Local-energy lower bounds in the M = 0⁻ sector of charges −3, −2, +5 with masses 1, 2, 1 in a plane

Particles 1, 2 and 3 have charges −3, −2, +5 and masses 1, 2, 1, and move in a continuous plane, with 1/r potentials. With ħ = 1,
H = p₁²/2 + p₂²/4 + p₃²/2 − 15/r₁ − 10/r₂ + 6/r₁₂,
where r₁ and r₂ are measured from particle 3 and p₃ = −p₁ − p₂.
The M = 0⁻ sector has angular momentum 0 and odd parity under reflection. It has no s orbitals, so its continuum starts at E∞ = −25, the 2p energy of the pair (1, 3), whose reduced mass is 0.5. Bound the bottom E₁ of its spectrum from below without knowing any higher level, with gaps relative to the binding energy B = E∞ − E₁.

Bounds and the final range are rounded outwards (lower ends down, upper ends up). Gaps come from the printed numbers.

Barta's inequality. Every function of the sector is A times a function of r₁, r₂, r₁₂, with A = x₁y₂ − y₁x₂. Take φ = N exp(−S) with N = A, which needn't be normalizable. Writing ψ = φf gives ⟨H⟩ = ∫ |φ|² Σᵢ|∇ᵢf|²/(2mᵢ) + ⟨Hφ/φ⟩, so E₁ is at least the infimum of the local energy Hφ/φ = V + Σᵢ(ΔᵢS − |∇ᵢS|² + 2∇ᵢS·∇ᵢN/N)/(2mᵢ), as the kinetic energy annihilates N. The poles of the potential V cancel if S's slope in each distance is exactly that pair's reduced mass times its attraction, divided by ½ (in a plane) plus the order of N's zero where that pair meets, here 0.5 × 15/1.5, (2/3) × 10/1.5 and −(2/3) × 6/1.5. That gives S₀ = 5r₁ + (40/9)r₂ − (8/3)r₁₂ and, with θᵢ the angle at particle i,
Hφ/φ = −1219/27 + (40/3) cos θ₁ + (160/27) cos θ₂ − (200/9) cos θ₃.
This is least on a straight line, since a stationary triangle would need all three cosines' coefficients to share a strict sign. With particle 1, 2 or 3 in the middle it is −673/9, −1619/27 or −11/3, so E₁ ≥ −673/9. Dropping the repulsion and p₃² gives −850/9, which is worse. From above, 126 Hylleraas terms give E₁ ≤ −29.867, which sets the scale B ≈ 4.867.

Cubic corrections. Take S = S₀ + P/(ℓ² + r₁² + r₂²) with ℓ = 0.5, where the cubic P leaves those slopes unchanged wherever two particles meet. Hφ/φ is concave in P, so the best P solves a convex problem. Its terms were dropped one at a time, always the one least missed on a sample of triangles. The table admits them in the reverse order, and gives the best bound so far:
term added | E₁ ≥ | gap/B
r₁₂² | −673/9 | 9.2
r₂(r₁² − r₁₂²) | −60.8 | 6.4
r₁³ | −53.8 | 4.9
[r₁r₂(r₁ + r₂ − r₁₂) + r₁₂(r₁² + r₂²)/2] | −52.9 | 4.7
r₁₂³ | −52.4 | 4.6
r₂³ | −51.5 | 4.4
r₁(r₂² − r₁₂²) | −43.6 | 2.8
r₁² | −41.9 | 2.5
r₂² | −40.8 | 2.2
r₁₂(r₁² − r₂²) | −40.8 | 2.2
With all the terms, ℓ = 0.2 gives −43.6, ℓ = 1 gives −43.2 and ℓ = 3 gives −58.

Certificates. Clearing denominators turns Hφ/φ − E into a polynomial of degree 11, and its Bernstein coefficients are checked to be nonnegative on boxes of size and shape that cover all triangles, however large. With P's coefficients rounded, which can cost a little,
P = 1.3r₁₂² − 1.7r₂(r₁² − r₁₂²) proves E₁ ≥ −61.1;
P = 1.4r₁₂² − 3.4r₁³ − 2.9r₂³ − 2.6r₁₂³ − 3.4r₁(r₂² − r₁₂²) − 4.1r₂(r₁² − r₁₂²) + 4.6[r₁r₂(r₁ + r₂ − r₁₂) + r₁₂(r₁² + r₂²)/2] proves E₁ ≥ −43.7;
P = 0.84r₁² + 0.85r₂² + 1.1r₁₂² − 3.4r₁³ − 2.7r₂³ − 1.9r₁₂³ − 3r₁(r₂² − r₁₂²) − 3.3r₂(r₁² − r₁₂²) + 3.7[r₁r₂(r₁ + r₂ − r₁₂) + r₁₂(r₁² + r₂²)/2] proves E₁ ≥ −41.4. On a few triangles, the local energy of S₀ compares as follows with that for the last P, whose three parts use the unrounded slopes:
r₁, r₂, r₁₂ | Hφ/φ for S₀ | S's three slopes | V | terms linear in S | quadratic term | Hφ/φ
0.2, 0.4, 0.6 | −4 | 5.22, 4.14, 0.991 | −90 | 97 | −26 | −19
0.2, 1, 0.8 | −75 | 4.91, 1.40, 1.62 | −77.5 | 80.1 | −27.5 | −24.9
0.2, 1, 1.2 | −4 | 5.33, 1.76, 1.19 | −80 | 84 | −30 | −26
0.4, 0.2, 0.2 | −60 | 3.39, 4.69, −0.378 | −57.5 | 72.7 | −43.6 | −28.4
0.4, 0.6, 0.8 | −25 | 3.89, 2.77, 1.59 | −47 | 33 | −26 | −40
0.4, 2, 2 | −40 | 5.07, 1.17, 1.31 | −39.50 | 39.17 | −30.05 | −30.38
0.6, 0.8, 1 | −32 | 3.17, 2.37, 1.70 | −31.5 | 18.4 | −21.3 | −34.4
1, 0.4, 0.8 | −49 | 1.18, 4.64, 1.37 | −32.5 | 32.5 | −23.0 | −23.0

What holds the cubic bound down at ℓ = 0.5. The dual optimum (uncertified) is a distribution over the triangles where Hφ/φ is least. Each row merges nearby triangles and shows the heaviest:
weight | r₁, r₂, r₁₂
55% | 0.362, 0.475, 0.655
17% | 0.209, 0.209, ≈ 0 (flat)
14% | infinitely large, as 1.00 : 1.00 : ≈ 0 (flat)
6% | infinitely large, as ≈ 0 : 1.00 : 1.00 (flat)
5% | 0.401, ≈ 0, 0.401 (flat)
3% | ≈ 0, 0.506, 0.506 (flat)
< 1% | all others

Higher degrees. Take S = S₀ + P/(ℓ² + r₁² + r₂²)ⁿ, with P of degree 2n + 1 and ℓ from a coarse scan:
n | coefficients | ℓ | E₁ ≥ | gap/B | seconds
1 | 10 | 0.5 | −40.8 | 2.2 | 0.6
2 | 40 | 0.5 | −31.07 | 0.25 | 5
3 | 98 | 0.5 | −30.026 | 0.033 | 30
So −30.026 ≤ E₁ ≤ −29.867. The binding energy lies between 4.867 and 5.026.